Pairing of 24 active spin-½ atoms in shells of a 2:1 prolate trap: quasi-spin bounds

Above four frozen levels, the model keeps five levels at ε = 0, 1, 2, 3, 4 (in model units), with room for Ω = 6, 6, 10, 10, 15 time-reversed pairs. All 24 spin-½ atoms are paired (seniority 0). With p_j pairs in level j, and S₊ = Σ S_j₊ creating a pair in any state,
H = 2 p₂ + 4 p₃ + 6 p₄ + 8 p₅ − G S₊S₋, G = 0.04.
Bound the lowest energy E in this sector.

Bounds are rounded outwards (lower ones down, upper ones up), and the terms that go into them to the safe side. Gaps come from the printed numbers, unless stated otherwise.

The levels are quasi-spins 3, 3, 5, 5, 15/2, with S_j₊S_j₋ = p_j(Ω_j − p_j + 1). The Fermi sea p = (6, 6, 0, 0, 0) gives E ≤ 12 − 0.04·(6·1 + 6·1) = 11.52. The total quasi-spin is ≤ 47/2, so its Casimir gives S₊S₋ ≤ 12·36 = 432 and E ≥ 12 − 0.04·432 = −5.28. The state φ that attains 432 fills each level to 12/47, and has energy (12/47)·232 − 17.28 ≤ 41.955.

Schur complement. The state φ draws 12 of 47 places without replacement, so its energy variance is (12·35/46)·[1504/47 − (232/47)²] ≤ 69.7038. Orthogonal to φ the quasi-spin is ≤ 45/2, so S₊S₋ ≤ 11·35 and H ≥ 12 − 0.04·385 = −3.4. With φ's energy rounded down, the lower root of (41.954 − E)(−3.4 − E) = 69.7038 gives E ≥ −4.889.

Two-level pieces. Write H as a sum of four pieces, each with one step of the spectrum and a share of G, so that E is at least the sum of their minima. With q pairs above level k, a piece is tridiagonal in q, for two quasi-spins that Perron–Frobenius makes maximal.
k | piece | quasi-spins | q | lowest ≥
1 | 2 q − 0.0004 S₊S₋ | 3, 41/2 | 6 to 12 | 11.9110
2 | 2 q − 0.0288 S₊S₋ | 6, 35/2 | 0 to 12 | −1.1588
3 | 2 q − 0.0104 S₊S₋ | 11, 25/2 | 0 to 12 | −1.5767
4 | 2 q − 0.0004 S₊S₋ | 16, 15/2 | 0 to 12 | −0.1012
Piece 1 has diagonal (11.9112, 13.898, 15.8864, 17.8764, 19.868, 21.8612, 23.856) and off-diagonal −0.0004·(√1470, √2720, √3564, √3840, √3410, √2160). Shifted by −11.9110, its pivots are 0.000200, 0.811, 3.97, 5.97, 7.96, 9.95, 12 > 0.
Summing all four, E ≥ 9.074.

Cauchy–Schwarz. With weights w = 0.228, 0.294, 0.257, 0.113, 0.108 of sum 1, S₊S₋ ≤ Σ S_j₊S_j₋/w_j, so H ≥ Σ f_j(p_j) with convex f_j:
f₁ = −(0.04/0.228) p(7 − p), increments −1.053, −0.702, −0.351, 0, 0.351, 0.702
f₂ = 2 p − (0.04/0.294) p(7 − p), increments 1.184, 1.456, 1.728, 2.000, 2.272, 2.544
f₃ = 4 p − (0.04/0.257) p(11 − p), increments 2.444, 2.755, 3.066, 3.377, …, 5.245
f₄ = 6 p − (0.04/0.113) p(11 − p), increments 2.460, 3.168, 3.876, 4.584, …, 8.832
f₅ = 8 p − (0.04/0.108) p(16 − p), increments 2.444, 3.185, 3.926, 4.667, …, 12.815
The 12 smallest increments end at 2.444 (next: 2.444) and give p = (6, 5, 1, 0, 0), so E ≥ −1.0527 + 8.6394 + 2.4435 + 0 + 0 ≥ 10.030.

Pair vibrations (RPA). Close the lowest two levels, with twelve pairs and energy 12. Let b = S_j₋/√Ω_j above and S_j₊/√Ω_j below. Then b†b is at most the number of excitations and [b, b†] ≤ 1, so Bogoliubov's sum of squares for true bosons, if stable, still bounds H from below. The modes solve
6/z + 6/(z − 2) + 10/(4 − z) + 10/(6 − z) + 15/(8 − z) = 1/0.04.
At z = 2.6161 the left side is at most 2.2935 + 9.7387 + 7.2260 + 2.9552 + 2.7861 < 1/0.04, so this chemical potential is stable, and the roots below that are ≤ 0.2715 and 2.6161. Their shifts from the closed levels give the zero-point energy, so E ≥ 12 − (0.2715 − 0) − (2.6161 − 2) ≥ 11.112.

The projected BCS state (S₁₊ + 0.46 S₂₊ + 0.021 S₃₊ + 0.011 S₄₊ + 0.007 S₅₊)¹²|0⟩/12! has a squared norm of about 0.000110, the t¹² coefficient of (1 + t)⁶ (1 + 0.2116 t)⁶ (1 + 0.000441 t)¹⁰ (1 + 0.000121 t)¹⁰ (1 + 0.000049 t)¹⁵. It has ⟨p⟩ ≈ 5.97, 5.84, 0.135, 0.0371, 0.0226 and, from unrounded values, Σ 2ε_j⟨p_j⟩ ≤ 12.62168 and ⟨S₊S₋⟩ ≥ 34.90367, so E ≤ 12.62168 − 0.04·34.90367 ≤ 11.2256. Barta's least and greatest local energies Hψ/ψ for a converged ψ > 0 (1,558 components, 60 ms) give 11.2029 ≤ E ≤ 11.2030, with ⟨p⟩ ≈ 5.96, 5.81, 0.169, 0.0389, 0.0255. That upper bound is a gain of 0.317 on the sea, of which this projected state misses 7.1%.

The column G = 0.04 gives the gap from each lower bound above to 11.2030, as a share of that gain. The other two use their own gains, and retuned, unrounded bounds.
method | G = 0.01 | G = 0.04 | G = 0.16 | time
Casimir | 38547% | 5200% | 126% | <1 ms
Schur | 47526% | 5076% | 107% | <1 ms
two-level pieces | 155% | 672% | 17% | 0.2 s
Cauchy–Schwarz | 1259% | 370% | 25% | 70 ms
bosons | 0.78% | 29% | 69% | 90 ms